Chiral Rabi model with a Kerr term: lowest level of a sector

A doublet (σz = ±1, σ₊ = σ₋† = |↑⟩⟨↓|) couples to untruncated oscillators a and b. In units of a's quantum,
H = a†a + 1.25b†b + 0.25a†²a² + (aσ₊ + a†σ₋) + (b†σ₊ + bσ₋).
Enclose the lowest energy E among the states that H connects to |0,0,↓⟩ (no quanta in a, none in b).

Bounds are rounded outwards (lower ones down, upper ones up). Gaps, misses and percentage errors come from the printed numbers.

aσ₊ annihilates |0,0,↓⟩, and b†σ₊ and a†σ₋ alternately generate |0,0,↓⟩, |0,1,↑⟩, |1,1,↓⟩, |1,2,↑⟩, |2,2,↓⟩, …. In this chain d(n) = ⟨n|H|n⟩ and β(n) = ⟨n−1|H|n⟩², counting sites from 0.
|j,j,↓⟩: d(2j) = j + 1.25j + 0.25j(j−1) = 0.25j² + 2j, β(2j) = j.
|j,j+1,↑⟩: d(2j+1) = j + 1.25(j+1) + 0.25j(j−1) = 0.25j² + 2j + 1.25, β(2j+1) = j+1.
Thus d = 0, 1.25, 2.25, 3.5, 5, 6.25, 8.25, 9.5, … and β = 0, 1, 1, 2, 2, 3, 3, 4, ….

For any weight q > 0, a link can lower the energy by at most qψ(n)² + (β/q)ψ(n−1)², by a completed square. So H ≥ diag R, with R(n) = d(n) − q(n) − β(n+1)/q(n+1) and q(0) = 0. The weights q(2j) = 1.25j and q(2j+1) = 1.25(j+1) give
R(2j) = 0.25j² + 2j − 1.25j − 0.8 = 0.25j² + 0.75j − 0.8,
R(2j+1) = 0.25j² + 2j + 1.25 − 1.25(j+1) − 0.8 = 0.25j² + 0.75j − 0.8.
So R = −0.8, −0.8, 0.2, 0.2, 1.7, … and E ≥ R(0) = −0.8.

Now keep sites 0 to 5 exact. For the tail, q(2j) = 1.6j and q(2j+1) = 1.6(j+1) give
R(2j) = 0.25j² + 2j − 1.6j − 0.625 = 0.25j² + 0.4j − 0.625,
R(2j+1) = 0.25j² + 2j + 1.25 − 1.6(j+1) − 0.625 = 0.25j² + 0.4j − 0.975.
Beyond site 5, R(n) ≥ R(7) = 2.475 ≥ x = −0.669, so there the pivots of H − x, eliminated inwards by p(n) = d(n) − x − β(n+1)/p(n+1), are at least q(n). From q(6) = 4.8, rounding down:
p(5): 6.919 − 3/4.8 → 6.294
p(4): 5.669 − 3/6.294 → 5.192
p(3): 4.169 − 2/5.192 → 3.783
p(2): 2.919 − 2/3.783 → 2.39
p(1): 1.919 − 1/2.39 → 1.5
p(0): 0.669 − 1/1.5 → 0.002
All are positive, so E ≥ −0.669. The state ψ = (50, −33, 14, −5, 1) has Σψ² = 3811 and Σdψ² = 1361.25 + 441 + 87.5 + 5 = 1894.75, and the links subtract 2(1650√1 + 462√1 + 70√2 + 5√2) ≥ 4436.1, so ⟨H⟩ ≤ (1894.75 − 4436.1)/3811 ≤ −0.666.

The coupling lowers the level by S = d(0) − E ≈ 0.667. Each row is a separate certificate, whose pivots keep more digits than the worked ones.
last site kept | lower (pivots) | upper (chain cut there) | gap/S | time
1 | −0.74 | −0.55 | 0.28 | 2 ms
2 | −0.673 | −0.645 | 0.042 | 3 ms
3 | −0.6692 | −0.6648 | 0.0066 | 3 ms
4 | −0.66737 | −0.66705 | 4.8e-4 | 3 ms
6 | −0.66727637 | −0.66727544 | 1.4e-6 | 3 ms
7 | −0.667276049 | −0.667276009 | 6.0e-8 | 3 ms

The bound −0.8 misses by 20% of S, of which 45% is ⟨R⟩ − R(0) and 55% the dropped squares. Uncertified, ⟨a†a⟩ ≈ 0.0591, ⟨b†b⟩ ≈ 0.356 and ⟨σz⟩ ≈ −0.406.

Second-order perturbation theory about site 0 gives 0 − 1/1.25 ≈ −0.800, which is too low by 20% of S. Fourth order adds (1/1.25²)(1/1.25 − 1/2.25) ≈ 0.228, and the sum, −0.572, is too high by 14% of S.

With the couplings scaled by λ, new round weights, and the miss and S taken from each row's upper bound:
λ | bound from the least R | E | its miss/S
0.25 | −0.050000 | [−0.049153, −0.049152] | 1.7%
0.5 | −0.2000 | [−0.1881, −0.1880] | 6.4%
1.5 | −1.500 | [−1.341, −1.340] | 12%
2 | −2.350 | [−2.174, −2.173] | 8.1%
3 | −4.600 | [−4.273, −4.272] | 7.7%